Blume–Emery–Griffiths model on the ABC-stacked triangular lattice, with J₁, J₂, J₃, J₄, K₁ and D

The infinite ABC-stacked triangular lattice consists of the integer points (x, y, z) with x − y ≡ z mod 3, with metric R² = x² + xy + y² + 4z². Each site has a spin S = 0 or ±1, and H = Σ J SᵢSⱼ + Σ K Sᵢ²Sⱼ² + Σ D Sᵢ², counting each pair once, with couplings labelled by symmetry class.

class | R² | example | pairs per site
1 | 3 | (0,0,0) to (1,1,0) | 3
2 | 5 | (0,0,0) to (1,0,1) | 3
3 | 8 | (0,0,0) to (0,2,1) | 3
4 | 9 | (0,0,0) to (3,0,0) | 3

Bound the ground-state energy per site, E₀, for (J₁, J₂, J₃, J₄, K₁, D) = (4, 1, 1, −1, −4, 8), (4, 3, 2, 1, 3, 2), (10, −3, 1, −4, 9, 13) and (3, 2, 2, −2, 1, 9).

With spatial averages Q = ⟨S²⟩, C = ⟨SᵢSⱼ⟩ and X = ⟨Sᵢ²Sⱼ²⟩, the energy per site is E = 3J₁C₁ + 3J₂C₂ + 3J₃C₃ + 3J₄C₄ + 3K₁X₁ + DQ. An inequality that holds in every state of a small cluster can be averaged over all the cluster's symmetry images. That makes it a linear constraint on these moments in any configuration, periodic or not. Below, a, b, c, … are the values on a cluster's sites, in order, and brackets give the classes of their pairs. Each step adds a constraint that the last optimum violates, and minimizes E again. The steps were picked from a wider search, with the final certificate known.

For (4, 1, 1, −1, −4, 8), E = 8Q + 12C₁ + 3C₂ + 3C₃ − 3C₄ − 12X₁. Term by term, E ≥ −33 at the moments (Q, C₁, C₂, C₃, C₄, X₁) = (0, −1, −1, −1, 1, 1).
On the pair a (0,0,0), b (3,0,0) [in class 4], the integer N = a−b has ⟨N⟩ = 0 and ⟨N²⟩ = 2Q − 2C₄, so N(N−1) ≥ 0 gives L₁ = Q − C₄ ≥ 0. It was −1 at the last optimum; now linear programming gives E ≥ −30 at (0, −1, −1, −1, 0, 1).
On (0,0,0), (1,1,0) [in class 1], a² + b² − 2a²b² ≥ 0 in all 3² states, so L₂ = Q − X₁ ≥ 0. It was −1; now E ≥ −25 at (1, −1, −1, −1, 1, 1).
On the equilateral triangle a (2,−1,0), b (0,0,0), c (1,1,0) [all pairs in class 1], 2a² + 2b² + 2c² + 3ab + 3ac + 3bc − a²b² − a²c² − b²c² ≥ 0 in all 3³ states, so L₃ = 2Q + 3C₁ − X₁ ≥ 0. It was −2; now E ≥ −17 at (1, −1/3, −1, −1, 1, 1).
On (0,0,0), (1,1,0), (1,0,1) [ab in class 1; ac, bc in 2], a² + b² + ab + ac + bc − a²b² ≥ 0 in all 3³ states, so L₄ = 2Q + C₁ + 2C₂ − X₁ ≥ 0. It was −4/3; now E ≥ −15 at (1, −1/3, −1/3, −1, 1, 1).
On (0,0,0), (3,0,0), (1,0,1) [ac in 2; bc in 3; ab in 4], −ab − ac + bc ≥ −1 in all 3³ states, so L₅ = 1 − C₂ + C₃ − C₄ ≥ 0. It was −2/3; now E ≥ −13 at (1, −1/3, −1/3, −1, 1/3, 1).
On the tetrahedron a (0,0,0), b (1,1,0), c (1,0,1), d (0,2,1), add these lines, whose means follow the arrows:
  2(b² + c²) + a² + d² → 6Q
  3(ab + cd) → 6C₁
  4bc + 3(ac + bd) → 10C₂
  2ad → 2C₃
Over 3⁴ states the least sum is 0, so L₆ = 3Q + 3C₁ + 5C₂ + C₃ ≥ 0. It was −2/3, but (1, −1/3, −1/3, −1/3, 1, 1) still reaches −13.
On a (0,0,0), b (1,1,0), c (−1,2,0), d (1,0,1), e (0,2,1), add:
  2(b² + d² + e²) + a² + c² → 8Q
  2(ab + ac + bc + de) → 8C₁
  2(ad + bd + be + ce) → 8C₂
  2(ae + cd) → 4C₃
  −(a²b² + b²c²) − 2d²e² → −4X₁
Over 3⁵ states the least sum is 0, so L₇ = 2Q + 2C₁ + 2C₂ + C₃ − X₁ ≥ 0. It was −2/3; now E ≥ −35/3 at (1, −1/3, −1/9, −1/9, 1, 1).
The certificate is E + 35/3 = (8/3)L₃ + L₅ + 2L₇ + (4/3)(1 − Q) + 2(1 − C₄) + (22/3)(1 − X₁), in which no term is negative. From above, a search of periodic cells suggests S = −1 where 2x + z ≡ 0, 1, 4 mod 6; otherwise S = +1 (6-site cell). Per cell SᵢSⱼ sums to −6 over 18, −2 over 18, −2 over 18 and 18 over 18 pairs, which matches the optimum, so E₀ = −35/3.
Relative to the ordering energy (a uniformly random configuration’s energy minus this one’s), 35/3, the gap went 183%, 157%, 114%, 46%, 29%, 11%, 11%, 0, and dropping one constraint reopens it to 46% (L₃), 11% (L₅) or 11% (L₇). For general couplings the multipliers are (3J₁ − 2J₂ − 2J₃)/3 on L₃, 2J₃ − J₂ on L₅, J₂ + J₃ on L₇, (6J₁ + 2J₂ + 2J₃ − 3D)/3 on (1 − Q), J₂ − 2J₃ − 3J₄ on (1 − C₄) and (−3J₁ − J₂ − J₃ − 9K₁)/3 on (1 − X₁). Varying J₂ alone, the proof holds for −1 ≤ J₂ ≤ 2. Below −1 the structure is beaten by S = −1 where x + z ≡ 0 mod 2; otherwise S = +1 (2-site cell), with moments (1, −1/3, 1/3, −1, −1/3, 1).

For (4, 3, 2, 1, 3, 2), E = 2Q + 12C₁ + 9C₂ + 6C₃ + 3C₄ + 9X₁. With L₁ to L₇, E ≥ −27/2 at (1, −2/3, 1/6, −1, −1, 0).
On the sites of L₂, ab + a²b² ≥ 0 in all 3² states, so L₈ = C₁ + X₁ ≥ 0. It was −2/3; now E ≥ −53/5 at (1, 0, −2/5, −1, −1, 0).
On the rectangle a (0,0,0), b (1,1,0), c (−1,1,1), d (0,2,1), add:
  a² + b² + c² + d² → 4Q
  2(ab + cd) → 4C₁
  2(ac + bd) → 4C₂
  2(ad + bc) → 4C₃
Over 3⁴ states the least sum is 0, so L₉ = Q + C₁ + C₂ + C₃ ≥ 0. It was −2/5; now E ≥ −17/2 at (1, 0, −1/2, −1/2, −1, 0).
On the sites of L₃, −a² − b² − c² + a²b² + a²c² + b²c² ≥ −1 in all 3³ states, so L₁₀ = 1 − 3Q + 3X₁ ≥ 0. It was −2; now E ≥ −5 at (1/2, −1/6, −1/6, −1/6, −1, 1/6).
On a (2,−1,0), b (0,0,0), c (3,0,0), d (1,1,0), e (1,0,1), add:
  2(c² + e²) → 4Q
  2(ac + cd) + ab + ad + bd → 7C₁
  2(ae + be + de) → 6C₂
  4ce → 4C₃
  2bc → 2C₄
  a²b² + a²d² + b²d² → 3X₁
Over 3⁵ states the least sum is 0, so L₁₁ = 4Q + 7C₁ + 6C₂ + 4C₃ + 2C₄ + 3X₁ ≥ 0. It was −7/3; now E ≥ −5/3 at (2/3, −1/3, −1/3, 2/3, −1, 1/3).
On the sites of L₁₁, add:
  a² + b² + c² + d² → 4Q
  2(ab + ac + ad + bd + cd) → 10C₁
  ae + be + de → 3C₂
  ce → C₃
  2bc → 2C₄
Over 3⁵ states the least sum is 0, so L₁₂ = 4Q + 10C₁ + 3C₂ + C₃ + 2C₄ ≥ 0. It was −3; now E ≥ −3/2 at (1/2, −1/6, −1/6, −1/6, 1/6, 1/6).
The certificate is E + 3/2 = (1/2)L₈ + (1/2)L₉ + (3/2)L₁₀ + (4/3)L₁₁ + (1/6)L₁₂. Take S = −1 at (0,0,0); S = +1 at (0,2,1); otherwise S = 0, with periods (1,0,1), (3,−2,−1), (1,2,−1) (4-site cell). Per cell SᵢSⱼ sums to −2 over 12, 2 over 12, −6 over 12 and −2 over 12 pairs, and the moments are (1/2, −1/6, 1/6, −1/2, −1/6, 1/6), so E₀ = −3/2.
Relative to the ordering energy, 16/3 + 3/2 = 41/6, the gap went 176%, 133%, 102%, 51%, 2.4%, 0, and dropping one constraint reopens it to 1.2% (L₈), 1.4% (L₉), 37% (L₁₀), 38% (L₁₁) or 2.4% (L₁₂). The simpler choice of S = 0 everywhere has moments (0, 0, 0, 0, 0, 0), so the certificate's nonzero term is L₁₀ = 1, and it lies (3/2)·1 = 3/2 above the lower bound.

For (10, −3, 1, −4, 9, 13), E = 13Q + 30C₁ − 9C₂ + 3C₃ − 12C₄ + 27X₁. With L₁ to L₁₂, E ≥ −9 at (0, 0, 1, 0, 0, 0).
On (0,0,0), (1,0,1) [in class 2], (a−b)(a−b−1) ≥ 0 gives L₁₃ = Q − C₂ ≥ 0. It was −1; now E ≥ −16/3 at (2/3, −1/3, 2/3, 1/3, 2/3, 1/3).
On the sites of L₅, (2b+c−3a)(2b+c−3a−1) ≥ 0 gives L₁₄ = 7Q − 3C₂ + 2C₃ − 6C₄ ≥ 0. It was −2/3; now E ≥ −13/3 at (2/3, −1/3, 2/3, 2/3, 2/3, 1/3).
On the sites of L₄, (a+b−2c)(a+b−2c−1) ≥ 0 gives L₁₅ = 3Q + C₁ − 4C₂ ≥ 0. It was −1; now E ≥ −77/24 at (2/3, −1/3, 5/12, 7/24, 2/3, 1/3).
On the sites of L₅, a² + b² − 2ab − ac + bc ≥ 0 in all 3³ states, so L₁₆ = 2Q − C₂ + C₃ − 2C₄ ≥ 0. It was −1/8; now E ≥ −17/6 at (2/3, −1/3, 5/12, 5/12, 2/3, 1/3).
On the octahedron a (0,0,0), b (1,1,0), c (−1,2,0), d (1,0,1), e (−1,1,1), f (0,2,1) [ab, ac, bc, de, df, ef in 1; ad, ae, bd, bf, ce, cf in 2; af, be, cd in 3], N = d+e+f−a−b−c has ⟨N⟩ = 0 and ⟨N²⟩ = 6Q + 12C₁ − 12C₂ − 6C₃, so N(N−1) ≥ 0 gives L₁₇ = Q + 2C₁ − 2C₂ − C₃ ≥ 0. It was −5/4; now E ≥ −1/3 at (1/3, 0, 1/9, 1/9, 1/3, 0).
The certificate is E + 1/3 = 2L₁ + 26L₈ + (1/3)L₁₀ + 5L₁₆ + 2L₁₇. Take S = −1 where y ≡ 0 mod 3; S = +1 for 1; otherwise S = 0 (3-site cell). Per cell SᵢSⱼ sums to −3 over 9, 0 over 9, 0 over 9 and 6 over 9 pairs, and the moments are (2/3, −1/3, 0, 0, 2/3, 1/3), so E₀ = −1/3.
Relative to the ordering energy, 62/3 + 1/3 = 21, the gap went 41%, 24%, 19%, 14%, 12%, 0, and dropping one constraint reopens it to 4.0% (L₁), 24% (L₈), 3.2% (L₁₀), 6.9% (L₁₆) or 12% (L₁₇). The simpler choice of S = 0 everywhere has moments (0, 0, 0, 0, 0, 0), so the certificate's nonzero term is L₁₀ = 1, and it lies (1/3)·1 = 1/3 above the lower bound.

For (3, 2, 2, −2, 1, 9), E = 9Q + 9C₁ + 6C₂ + 6C₃ − 6C₄ + 3X₁. With L₁ to L₁₇, E ≥ −3/2 at (1/2, −1/6, −1/6, −1/6, 1/2, 1/6).
On the octahedron a (0,0,0), b (1,1,0), c (−1,2,0), d (1,0,1), e (−1,1,1), f (0,2,1), add:
  a² + b² + c² + d² + e² + f² → 6Q
  2(ab + ac + bc + de + df + ef) → 12C₁
  2(ad + ae + bd + bf + ce + cf) → 12C₂
  2(af + be + cd) → 6C₃
Over 3⁶ states the least sum is 0, so L₁₈ = Q + 2C₁ + 2C₂ + C₃ ≥ 0. It was −1/3; now E ≥ −1/3 at (1/3, 0, −1/9, −1/9, 1/3, 0).
The certificate is E + 1/3 = 2L₁ + L₈ + (1/3)L₁₀ + 2L₁₆ + 4L₁₈ + X₁. Take S = −1 where 2x + z ≡ 0 mod 6; S = +1 for 3; otherwise S = 0 (6-site cell). Per cell SᵢSⱼ sums to 0 over 18, −2 over 18, −2 over 18 and 6 over 18 pairs, which matches the optimum, so E₀ = −1/3.
Relative to the ordering energy, 22/3 + 1/3 = 23/3, the gap went 15%, 0, and dropping one constraint reopens it to 7.6% (L₁), 2.2% (L₈), 8.7% (L₁₀), 5.0% (L₁₆) or 15% (L₁₈). As Q = 1/3 − (1/3)L₁₀ + X₁, any configuration within ε of E₀ has 1/3 − ε ≤ Q ≤ 1/3 + ε.

The searches whose results were kept took 0.4 s.